Bottom of the lowest band, from local energies, in a hexagonal lattice with space group P3̄m1

A particle in the infinite continuum has H = −∇² + V, where

V = −0.3 C₁ + 0.4 C₂
C₁ = cos x + cos y + cos(x − y)
C₂ = cos(x + z) + cos(y − z) + cos(x − y − z)

The coordinates are the phases bᵢ·r of the cell's reciprocal basis, so ∇² = ∂x² + ∂x∂y + ∂y² + 0.25∂z², with energies in units of ħ²b₁²/2m. Reciprocal vectors G = (h, j, l) have integer entries, and |G|² = h² + hj + j² + 0.25l². Bound the least energy E₀, which is measured from V's mean.

Bounds are rounded outwards (lower ones down, upper ones up). Percentages come from the printed numbers.

Term by term, V ≥ v = −(0.3×3 + 0.4×3) = −2.1. To improve on E₀ ≥ −2.1, write H = (∇ + ∇S)†·(∇ + ∇S) + ε, with S real and periodic. Here ε = V + ∇²S − |∇S|² is the local energy of exp(−S). The first term is nonnegative and annihilates exp(−S), so min ε ≤ E₀ ≤ max ε (Barta).

Build S from C₁ and C₂. Each symmetrized wave C below has −∇²C = tC, so its coefficient in ∇Cᵢ·∇Cⱼ is that in CᵢCⱼ times (tᵢ + tⱼ − t)/2.

wave | t | size at most
C₁ | 1 | 3
C₂ | 1.25 | 3
C₃ = cos z | 0.25 | 1
C₄ = cos(x − z) + cos(y + z) + cos(x − y + z) | 1.25 | 3
C₅ = cos(x − 2z) + cos(y + 2z) + cos(x − y + 2z) | 2 | 3
C₆ = cos(2x − y) + cos(x − 2y) + cos(x + y) | 3 | 3
C₇ = [cos(2x − y) + cos(x − 2y) + cos(x + y)] cos z | 3.25 | 3
C₈ = cos 2x + cos 2y + cos(2x − 2y) | 4 | 3
C₉ = cos(2x + z) + cos(2y − z) + cos(2x − 2y − z) | 4.25 | 3
C₁₀ = cos(2x + 2z) + cos(2y − 2z) + cos(2x − 2y − 2z) | 5 | 3

C₁² = 3/2 + C₁ + C₆ + (1/2) C₈, so |∇C₁|² = 3/2 + (1/2) C₁ − (1/2) C₆ − (1/2) C₈
C₁C₂ = (3/2) C₃ + C₄ + C₇ + (1/2) C₉, so ∇C₁·∇C₂ = (3/2) C₃ + (1/2) C₄ − (1/2) C₇ − (1/2) C₉
C₂² = 3/2 + C₅ + C₆ + (1/2) C₁₀, so |∇C₂|² = 15/8 + (1/4) C₅ − (1/4) C₆ − (5/8) C₁₀

For S = s₁C₁ + s₂C₂, ε has mean −1.5 s₁² − 1.875 s₂², and its terms include C₁ times −0.3 − s₁ − 0.5 s₁² and C₂ times 0.4 − 1.25 s₂.

The coefficients −0.3 and 0.32 would make ∇²S cancel V. Tuned for a term-by-term estimate, S = 0.32 C₂ gives
ε = −0.192 − 0.3 C₁ − 0.0256 C₅ + 0.0256 C₆ + 0.064 C₁₀.
The waves add up to at most 1.2456 in size, so E₀ ≥ −1.438.

Tuned for the true minimum, S = −0.1 C₁ + 0.28 C₂ gives
ε = −0.162 − 0.205 C₁ + 0.05 C₂ + 0.084 C₃ + 0.028 C₄ − 0.0196 C₅ + 0.0246 C₆ − 0.028 C₇ + 0.005 C₈ − 0.028 C₉ + 0.049 C₁₀.
At (0, 0, π/2), ε ≈ −0.776, and subdivision proves −0.855 ≤ ε ≤ 0.46 everywhere.

Since min ε is concave in S, it can be maximized numerically, and then proved by subdivision. The listed waves join S in order of their terms' sizes in the last ε above. The shortfall is measured from the upper end of −0.52381 ≤ E₀ ≤ −0.52380, which Ritz's method and a Schur complement give in 796 fully symmetric functions (the ground state is positive, so it has that symmetry).

waves in S | rounded coefficients of C₁, C₂ | E₀ ≥ | relative shortfall | time
C₁ and C₂ | −0.11, 0.28 | −0.855 | 63% | 50 ms
+ C₃, C₁₀ | −0.25, 0.18 | −0.692 | 32% | 0.2 s
+ C₄, C₇, C₉ | −0.30, 0.18 | −0.610 | 16% | 0.9 s
+ C₅, C₆, C₈ | −0.27, 0.19 | −0.592 | 13% | 0.5 s
+ 10 more from the previous row's ε | −0.37, 0.22 | −0.549 | 4.8% | 0.7 s
+ 20 more from the previous row's ε | −0.39, 0.25 | −0.5301 | 1.2% | 1.8 s

The dual of the first row minimizes the energy over densities subject only to the uncertainty relation ⟨−∇²⟩ ≥ (1/4) ⟨C₁⟩²/⟨3/2 + (1/2) C₁ − (1/2) C₆ − (1/2) C₈⟩ and those for other mixtures of C₁ and C₂. These means are uncertified:

mean of | relaxed density | ground state
C₁ | 1.9 | 1.7
C₂ | −1.7 | −1.4
−∇² | 0.39 | 0.57

Second-order perturbation theory gives −0.3²×(3/2)/1 − 0.4²×(3/2)/1.25 ≈ −0.3270, which is provably too high, by about 38% of |E₀|.